Weighted clusters for the spin-1/2 XXZ model in a field on the centred pyrochlore lattice, J = (0.5, 1), Δ = 3, h = 3

Spins 1/2 sit on the infinite centred pyrochlore lattice (an extra site inside every tetrahedron). Its 3D cell has six sites (A1 to A4, B1, B2), and A2(0,1,0) is A2 shifted by (0,1,0) cells. Each cell's 20 bonds form two symmetry classes:
class 1, J₁ = 0.5: A1–A2, A1–A2(0,1,0), A1–A3, A1–A3(1,0,0), A1–A4, A1–A4(0,0,−1), A2–A3, A2–A3(1,−1,0), A2–A4, A2–A4(0,−1,−1), A3–A4, A3–A4(−1,0,−1) (making a connected net)
class 2, J₂ = 1: A1–B1, A1–B2, A2–B1(0,−1,0), A2–B2, A3–B1(−1,0,0), A3–B2, A4–B1(0,0,1), A4–B2 (spokes, making a connected net)
H = Σ J (SˣᵢSˣⱼ + SʸᵢSʸⱼ + Δ SᶻᵢSᶻⱼ) − h Σ Sᶻᵢ counts each bond once, with Δ = 3, h = 3 and ħ = 1. Bound the ground-state energy per site, e.

Bounds are rounded outwards (lower ones down, upper ones up), and the levels in the term-by-term sum down. Gaps and percentages come from the printed numbers.

Let t₁, t₂ be the means of ⟨SˣSˣ + SʸSʸ⟩ over each class, z₁, z₂ those of ⟨SᶻSᶻ⟩ over each class and m(A), m(B) those of ⟨Sᶻ⟩ over each letter's sites. Then e = t₁ + (4/3)t₂ + 3z₁ + 4z₂ − 2m(A) − m(B). Let each bond take the field 0.6 |J| from an A site and 0.75 |J| from a B site. One bond splits by its total Sᶻ, with levels −0.625, −0.125, 0.075, 0.675 in class 1; −0.75 ± √0.255625, 0.075, 1.425 in class 2. Term by term, e ≥ −2 × 0.625 − (4/3) × 1.2556 > −2.9242.

Any state bounds e from above. These repeat a unit along the given cell vectors, perhaps with commuting or disjoint gates on top, so that interval arithmetic can evaluate them on the infinite lattice.
optimized unit | repeated by | e ≤
six unentangled spins | (1,0,0) (0,1,0) (0,0,1) | −0.75 + 10⁻⁶
six spins with 20 commuting gates exp(−iθSᶻSᶻ), one a bond, in local axes | (1,0,0) (0,1,0) (0,0,1) | −0.8650
one 12-site cluster | (1,0,0) (0,1,2) (0,1,0) | −0.8248
one 12-site cluster joined by two 4-site gates | (1,0,0) (0,1,2) (0,1,0) | −0.8443

For Anderson's cluster bound, spread one cell's total couplings, 6 for t₁, 8 for t₂, 18 for z₁, 24 for z₂, −12 for m(A) and −6 for m(B), over the matching terms in a cluster, to make an operator W. Averaged over its symmetry copies, ⟨W⟩ = 6e in the ground state, so e ≥ λ/6 for its lowest eigenvalue λ. The weights can be tuned, and other terms added with weights that cancel over equivalent places, since neither changes that average. These are six of 49 clusters tried with tuned weights, each the best trade-off of bound and simplicity in its size range, except IV, picked as a weaker contrast:
I, B1 with its four neighbours: B1, A1, A2(0,1,0), A3(1,0,0), A4(0,0,−1)
II, B1 with its four neighbours and one further site: B1, A1, B2, A2(0,1,0), A3(1,0,0), A4(0,0,−1)
III, A1 with its eight neighbours: A1, B1, B2, A2, A3, A4, A2(0,1,0), A3(1,0,0), A4(0,0,−1)
IV, B1 with its four neighbours and four further sites: B1, A1, A2(0,1,0), A3(1,0,0), A4(0,0,−1), B2, B2(1,0,0), B2(0,1,0), B2(0,0,−1)
V, B1 with its four neighbours and seven further sites: B1, A1, B2, A2(0,1,0), A3(1,0,0), A4(0,0,−1), A2, A3, A4, B2(1,0,0), B2(0,1,0), B2(0,0,−1)
VI, a triangle with its ten neighbours: A1, A2, B2, A3, A4, B1, B1(0,−1,0), A1(0,−1,0), A2(0,1,0), A3(1,0,0), A4(0,0,−1), A3(1,−1,0), A4(0,−1,−1)

The table has certified lower bounds on e, with the number of free weights in brackets. The gap is from a row's best bound to the best trial state's energy, relative to that energy's magnitude, 0.8650.
cluster | sites | bonds by class | equal weights | tuned weights | added pair terms | added three-site terms | gap | seconds
I | 5 | 6+4 | −0.9167 | none free | none free | none free | 6.0% | <0.1
II | 6 | 6+5 | −1.2794 | −0.9167 (8) | none free | −0.9167 (16) | 6.0% | 0.3
III | 9 | 12+8 | −1.0289 | −0.9017 (5) | none free | −0.9008 (12) | 4.1% | 1
IV | 9 | 6+8 | −1.1659 | −0.9167 (3) | none free | −0.9167 (4) | 6.0% | 1
V | 12 | 12+11 | −1.1435 | −0.8997 (18) | −0.8984 (28) | −0.8956 (125) | 3.5% | 49
VI | 13 | 18+12 | −1.0758 | −0.8971 (24) | −0.8966 (36) | not run | 3.7% | 9
On V, tuned weights close 88% of the gap from −1.1435, added pair terms 0.47% and added three-site terms 1.0%.

Number the sites of III from 1 to 9. Each row's terms share its weight evenly.
for | terms | equal weight | mean in a ground state of that W | tuned weight
t₁ | 1–4, 1–5, 1–6, 1–7, 1–8, 1–9 | 3 | −0.092 | 4.13
t₁ | 4–5, 4–6, 5–6, 7–8, 7–9, 8–9 | 3 | 0.177 | 1.87
t₂ | 1–2, 1–3 | 2 | 0.025 | 3.19
t₂ | 2–7, 2–8, 2–9, 3–4, 3–5, 3–6 | 6 | −0.283 | 4.81
z₁ | 1–4, 1–5, 1–6, 1–7, 1–8, 1–9 | 9 | −0.149 | 9.17
z₁ | 4–5, 4–6, 5–6, 7–8, 7–9, 8–9 | 9 | 0.073 | 8.83
z₂ | 1–2, 1–3 | 6 | −0.007 | 7.53
z₂ | 2–7, 2–8, 2–9, 3–4, 3–5, 3–6 | 18 | −0.078 | 16.47
m(A) | 1 | −12/7 | −0.438 | −4
m(A) | 4, 5, 6, 7, 8, 9 | −72/7 | 0.314 | −8
m(B) | 2, 3 | −6 | 0.029 | −6
Equal weights let m(A) be −0.438 on site 1 but 0.314 on the equivalent site 4. Tuning gives these two terms the weights −4.0 and −1.3, and both means become 0.332 in a mixture of the tuned W's lowest states. For total Sᶻ = −1/2, 1/2, 3/2, 5/2, 7/2, W's lowest levels are −4.6725, −5.4062, −5.4114, −5.4098, −3.5461, and no other sector goes below the least of them. With these rounded weights, interval Cholesky factorization proves W ≥ −5.4115, so e ≥ −0.9020. The table's −0.9017 comes from a separate certificate, with the weights tuned to seven decimals.

The best lower bound is the table's entry for V with added three-site terms, whose certificate isn't printed. So −0.8956 ≤ e ≤ −0.8650, which is 0.1150 to 0.1456 below the unentangled state's −0.75.
uncertified mean | optimum of cluster V | best trial state | difference × coefficient in e
t₁ | 0.0187 | 0.0223 | 0.0036
t₂ | −0.1714 | −0.1420 | 0.0392
z₁ | 0.1151 | 0.2029 | 0.2634
z₂ | −0.1318 | −0.2029 | −0.2844
m(A) | 0.3259 | 0.4504 | −0.2490
m(B) | −0.1480 | −0.4057 | 0.2577
The last column adds up to 0.0305, which differs from cluster V's gap of 0.0306 owing to rounding.

Retuning cluster V, without added terms, at other values of h gives these bounds, beside some of its uncertified means:
h | e ≥ | m(A) | m(B)
0 | −0.6760 | 0.00 | 0.00
1 | −0.7036 | 0.10 | −0.07
2 | −0.7729 | 0.15 | −0.01
4 | −1.0804 | 0.33 | −0.07
5 | −1.2940 | 0.32 | 0.06
7 | −1.9040 | 0.27 | 0.50
Used as a trial state at another h, the original ground state has energy e + (−(2/3)m(A) − (1/3)m(B))(h − 3), which can't be below that row's bound. Since e ≤ −0.8650, h = 5 gives (2/3)m(A) + (1/3)m(B) ≤ (−1.2940 + 0.8650)/(−2) ≤ 0.215 and h = 2 gives (2/3)m(A) + (1/3)m(B) ≥ (−0.7729 + 0.8650)/1 ≥ 0.092.